Quantum bond vibrations in a C₁₃H₁₁⁺ skeleton with one five-membered ring and one six-membered ring

In a Su–Schrieffer–Heeger model without Coulomb terms, 12 π electrons in all, each of spin ½, move on 13 carbon atoms, bonded along 1–2–3–4–5–6–7–8–9–10–11–12–13–8, 5–9. The one-electron matrix h has −t on each of the 14 bonds, and each t is the coordinate of its own untruncated oscillator, with the potential (t − 1)²/κ and the quantum ω. In units of an unstrained bond's hopping, κ = 0.8 and ω = 0.1. Enclose the ground energy E, counted from the free oscillators' zero-point energy.

Bounds are rounded outwards (lower ones down, upper ones up), and both terms of a bond's energy are rounded so as to lower it. The tables' gaps come from the printed numbers.

At t = 1, det(x + h) = x¹³ − 14x¹¹ + 73x⁹ − 2x⁸ − 180x⁷ + 12x⁶ + 218x⁵ − 24x⁴ − 120x³ + 18x² + 23x − 4. The occupied Hückel levels are −2.395, −1.778, −1.503, −1.237, −0.846, −0.653, which before rounding give −16.825. A Lewis structure that doubles 2–3, 4–5, 6–7, 8–13, 9–10, 11–12, at t = 1.8, gives E ≤ −6·2.8 = −16.8.

At any geometry the electrons' energy is at least −tr|X| − μ, with X = h − μ, and tr|X| ≤ tr(A + XA⁻¹X)/2 for every matrix A > 0. That is quadratic in the t's, so H lies above a set of softened harmonic oscillators. For μ = 0 and a diagonal A, each atom adds −A/2. A bond gains −ct², with c the mean of 1/A on its two atoms, and its ground energy is −c/(1 − κc) + (ω/2)(√(1 − κc) − 1).
A = 2.3, as in McClelland's bound, gives E ≥ −13·1.15 − 14(0.6667 + 0.0097) = −24.4196. Better, take A = 1.7 on the one atom with one bond, 2.2 on the nine atoms with two bonds and 2.6 on the three atoms with three bonds:
one bond of type 1–2: c = 195/374, 1 − κc = 109/187, energy −0.8945 − 0.0119
six bonds of type 2–2: c = 5/11, 1 − κc = 7/11, energy −0.7143 − 0.0102
five bonds of type 2–3: c = 60/143, 1 − κc = 95/143, energy −0.6316 − 0.0093
two bonds of type 3–3: c = 5/13, 1 − κc = 9/13, energy −0.5556 − 0.0084
So E ≥ −(1·1.7 + 9·2.2 + 3·2.6)/2 − 1·0.9064 − 6·0.7245 − 5·0.6409 − 2·0.564 = −24.2359.

From above, relaxing the bonds to t = 1 + κp, with p the bond order, moves the levels to −3.45, −2.68, −2.27, −1.82, −1.33, −1.12, at an elastic cost of 4.286. From the unrounded levels, that determinant gives E ≤ −21.066, and mixing in states with one phonon and one electron–hole pair gives E ≤ −21.122 (20 ms). The unrounded levels' HOMO–LUMO gap goes from 0.476 to 0.936. The tables give upper minus lower bound relative to the upper bound's gain over Hückel, here 4.297. The choice A = |X|, with μ at the Fermi level, makes the inequality exact at one geometry. At the relaxed one its diagonal is 1.54, 2.12, 1.88, 1.99, 2.15, 1.95, 1.88, 2.25, 2.24, 1.99, 2.02, 2.02, 1.98. The first two rows are worked above, and each later bound is a separate certificate with a full matrix A.
A | E ≥ | gap
a number | −24.4196 | 77%
by number of bonds | −24.2359 | 72%
|X| with every t ≈ 1.48 | no bound: the oscillators are unstable | undefined
|X| at the relaxed geometry | −21.359 | 5.5%
optimized (30 ms) | −21.340 | 5.1%

At the relaxed geometry the comparison potential touches the true one and is convex, so for classical nuclei that geometry is the global minimum (to 10⁻⁶ in energy). The optimized A leaves frequencies of 0.37, 0.43, 0.49, 0.51, 0.56, 0.58, 0.66, 0.67, 0.69, 0.73, 0.76, 0.77, 0.78, 0.81 times ω. Against the determinant it loses 0.274, 4.9% of that in the potential's minimum and 95.1% in zero-point energy, while the phonon admixture gains 0.056. Uncertified:
bonds | Hückel p | relaxed t | mean t in the lower bound
1–2 | 0.78 | 1.67 | 1.66
2–3 | 0.57 | 1.41 | 1.40
3–4 | 0.61 | 1.51 | 1.51
4–5 | 0.64 | 1.53 | 1.50
5–6 | 0.49 | 1.34 | 1.36
5–9 | 0.37 | 1.27 | 1.28
6–7 | 0.78 | 1.67 | 1.64
7–8 | 0.41 | 1.25 | 1.28
8–9 | 0.55 | 1.45 | 1.43
8–13 | 0.64 | 1.54 | 1.52
9–10 | 0.65 | 1.53 | 1.52
10–11, 12–13 | 0.62 | 1.49 | 1.49
11–12 | 0.68 | 1.56 | 1.54

one change | range of relaxed t | E ≥, relaxed A | E ≥, optimized A | E ≤ | gap
ω = 0.03 | as above | −21.155 | −21.152 | −21.084 | 1.6%
ω = 0.3 | as above | −21.944 | −21.826 | −21.216 | 14%
ω = 0.5 | as above | −22.528 | −22.265 | −21.295 | 22%
ω = 1 | as above | −23.989 | −23.250 | −21.448 | 39%
κ = 0.1 | 1.04 to 1.08 | −17.395 | −17.395 | −17.360 | 6.5%
κ = 0.2 | 1.07 to 1.16 | −17.963 | −17.961 | −17.896 | 6.1%
κ = 0.3 | 1.10 to 1.24 | −18.529 | −18.525 | −18.432 | 5.8%
κ = 1.2 | 1.33 to 2.04 | unstable | −23.601 | −23.290 | 4.8%
κ = 1.5 | 1.38 to 2.33 | unstable | −25.319 | −24.924 | 4.9%